Order of two Bloch levels at Z in a tetragonal lattice with space group P4̄m2

A particle in the infinite continuum has H = −∇² + V, with

V = 0.4 C₁ − 0.4 C₂ − 0.5 C₃
C₁ = cos z
C₂ = cos x + cos y
C₃ = cos x sin z − cos y sin z

The coordinates are the phases bᵢ·r of the cell's reciprocal basis, so ∇² = ∂x² + ∂y² + 0.75∂z², with energies in units of ħ²b₁²/2m. Reciprocal vectors G = (h, j, l) have integer entries, and |G|² = h² + j² + 0.75l².

At Bloch vector k = (0, 0, 1/2), sector A is even under (x, y, z) → (−x, y, z), and odd under (−y, −x, −z). Sector B is even under (−x, y, z) and (−y, x, −z). Bound their lowest levels, E_A and E_B, and Δ = E_B − E_A.

Bounds are rounded outwards (lower ones down, upper ones up). Percentages and bounds on Δ come from the printed numbers.

Term by term V ≥ −(0.4×1 + 0.4×2 + 0.5×2) = −2.2, and subdividing the cell proves V ≥ v = −1.21.

Sector A has symmetrized waves of kinetic energy 0.1875, 1.1875, 1.1875, …, of which ten are needed.

function | kinetic energy t | mean square
f₁ = sin(z/2) | 0.1875 | 1/2
f₂ = cos x cos(z/2) − cos y cos(z/2) | 1.1875 | 1/2
f₃ = cos x sin(z/2) + cos y sin(z/2) | 1.1875 | 1/2
f₄ = sin(3z/2) | 1.6875 | 1/2
f₅ = cos x cos y sin(z/2) | 2.1875 | 1/8
f₆ = cos x cos(3z/2) − cos y cos(3z/2) | 2.6875 | 1/2
f₇ = cos x sin(3z/2) + cos y sin(3z/2) | 2.6875 | 1/2
f₈ = cos 2x cos(z/2) − cos 2y cos(z/2) | 4.1875 | 1/2
f₉ = cos 2x sin(z/2) + cos 2y sin(z/2) | 4.1875 | 1/2
f₁₀ = cos 2x cos(3z/2) − cos 2y cos(3z/2) | 5.6875 | 1/2

C₁f₁ = −(1/2) f₁ + (1/2) f₄
C₂f₁ = f₃
C₃f₁ = (1/2) f₂ − (1/2) f₆
Vf₁ = −0.2 f₁ − 0.25 f₂ − 0.4 f₃ + 0.2 f₄ + 0.25 f₆
C₁f₃ = −(1/2) f₃ + (1/2) f₇
C₂f₃ = f₁ + 2 f₅ + (1/2) f₉
C₃f₃ = (1/4) f₈ − (1/4) f₁₀
Vf₃ = −0.4 f₁ − 0.2 f₃ − 0.8 f₅ + 0.2 f₇ − 0.125 f₈ − 0.2 f₉ + 0.125 f₁₀

So f₁ has energy θ = 0.1875 − 0.2 = −0.0125, and squared couplings (after normalization) w₂ = 0.25² = 0.0625, w₃ = 0.4² = 0.16, w₄ = 0.2² = 0.04 and w₆ = 0.25² = 0.0625. Orthogonal to f₁ and f₃, H ≥ t + v ≥ 1.1875 − 1.21 = −0.0225. So E = −0.393 is a lower bound if the Schur complement of H − E on f₁ and f₃ is nonnegative. Each other function lowers that by at most the product of its couplings over t + v − E, which leaves 1/2 × [[a, b], [b, c]], with
a = 0.3805 − 0.0625/0.3705 − 0.04/0.8705 − 0.0625/1.8705 ≥ 0.1324
c = 1.3805 − 0.16/1.3705 − 0.04/1.8705 − 0.055625/3.3705 − 0.015625/4.8705 ≥ 1.2226
b = −0.4
As a > 0 and ac ≥ b², E_A ≥ −0.393. From above, f₁ + u f₃ has energy (−0.0125 − 0.8 u + 0.9875 u²)/(1 + u²), and u = 0.35 gives E_A ≤ −0.152.

Sector B starts at t = 0.1875, 1.1875, 1.1875, …, of which ten are needed.

function | t | mean square
g₁ = cos(z/2) | 0.1875 | 1/2
g₂ = cos x cos(z/2) + cos y cos(z/2) | 1.1875 | 1/2
g₃ = cos x sin(z/2) − cos y sin(z/2) | 1.1875 | 1/2
g₄ = cos(3z/2) | 1.6875 | 1/2
g₅ = cos x cos y cos(z/2) | 2.1875 | 1/8
g₆ = cos x cos(3z/2) + cos y cos(3z/2) | 2.6875 | 1/2
g₇ = cos x sin(3z/2) − cos y sin(3z/2) | 2.6875 | 1/2
g₈ = cos 2x cos(z/2) + cos 2y cos(z/2) | 4.1875 | 1/2
g₉ = cos 2x sin(z/2) − cos 2y sin(z/2) | 4.1875 | 1/2
g₁₀ = cos 2x sin(3z/2) − cos 2y sin(3z/2) | 5.6875 | 1/2

C₁g₁ = (1/2) g₁ + (1/2) g₄
C₂g₁ = g₂
C₃g₁ = (1/2) g₃ + (1/2) g₇
Vg₁ = 0.2 g₁ − 0.4 g₂ − 0.25 g₃ + 0.2 g₄ − 0.25 g₇
C₁g₂ = (1/2) g₂ + (1/2) g₆
C₂g₂ = g₁ + 2 g₅ + (1/2) g₈
C₃g₂ = (1/4) g₉ + (1/4) g₁₀
Vg₂ = −0.4 g₁ + 0.2 g₂ − 0.8 g₅ + 0.2 g₆ − 0.2 g₈ − 0.125 g₉ − 0.125 g₁₀

Here θ = 0.1875 + 0.2 = 0.3875, and w₂ = 0.4² = 0.16, w₃ = 0.25² = 0.0625, w₄ = 0.2² = 0.04 and w₇ = 0.25² = 0.0625. Keeping g₁ and g₂, with E = −0.193 below 1.1875 − 1.21:
a = 0.5805 − 0.0625/0.1705 − 0.04/0.6705 − 0.0625/1.6705 ≥ 0.1168
c = 1.5805 − 0.16/1.1705 − 0.04/1.6705 − 0.055625/3.1705 − 0.015625/4.6705 ≥ 1.3989
b = −0.4
As a > 0 and ac ≥ b², E_B ≥ −0.193. From above, g₁ + u g₂ has energy (0.3875 − 0.8 u + 1.3875 u²)/(1 + u²), and u = 0.35 gives E_B ≤ 0.248.

So far −0.041 ≤ Δ ≤ 0.641, which leaves the order open. Now let P project on a sector's n functions of least kinetic energy, listed above or not. Ritz's upper bound ignores the rest. Schur's lower bound keeps the couplings to them, but lowers V to −1.21 among them. Aronszajn's lowers W = V + 1.21 ≥ 0 to WP(PWP)⁻¹PW, and also bounds the second level, which Temple's inequality needs.

sector | n | Ritz (upper) | Schur | Aronszajn | Temple | (upper − best lower)/splitting | time
A | 1 | −0.01 | −0.53 | −0.41 | no bound | 116% | 14 ms
A | 3 | −0.188 | −0.273 | −0.262 | −0.366 | 21% | 4 ms
A | 7 | −0.2293 | −0.2358 | −0.2352 | −0.2489 | 1.7% | 13 ms
A | 17 | −0.23394 | −0.23411 | −0.23410 | −0.23488 | 0.046% | 14 ms
A | 38 | −0.23407681 | −0.23407718 | −0.23407718 | −0.23408112 | 0.00011% | 17 ms
B | 1 | 0.39 | −0.36 | −0.24 | no bound | 182% | 4 ms
B | 3 | 0.18 | 0.00 | 0.03 | −0.16 | 43% | 4 ms
B | 7 | 0.1190 | 0.1083 | 0.1090 | 0.0754 | 2.9% | 4 ms
B | 17 | 0.111435 | 0.111341 | 0.111344 | 0.110589 | 0.026% | 5 ms
B | 38 | 0.11135593 | 0.11135534 | 0.11135535 | 0.11134641 | 0.00017% | 7 ms

Hence 0.34543216 ≤ Δ ≤ 0.34543311, and A is lower. Among all the levels at this k (uncertified), E_A is band 1 and E_B is band 2.

First-order perturbation theory gives Δ = 0.4. Second order gives −0.0125 − 0.2225/1 − 0.04/1.5 − 0.0625/2.5 ≈ −0.28667 for A, which is provably too low, by about 15% of |Δ|. For B it gives 0.3875 − 0.2225/1 − 0.04/1.5 − 0.0625/2.5 ≈ 0.11333, which is provably too high, by about 0.57% of |Δ|.

Against E_A ≈ −0.23408, at n = 7 the Ritz value, −0.22936, is 0.00472 too high and the Schur bound, −0.23571, is 0.00163 too low. The omitted part of the state has mean kinetic energy 4.4 and mean potential −0.1 (uncertified), where the bound assumes −1.21. Giving every omitted function the least of their kinetic energies, 3.6875, makes the Schur bound −0.23744, which multiplies its error by 2.1. Using the floor −2.2 instead makes the Schur bound −0.23859, which multiplies its error by 2.8.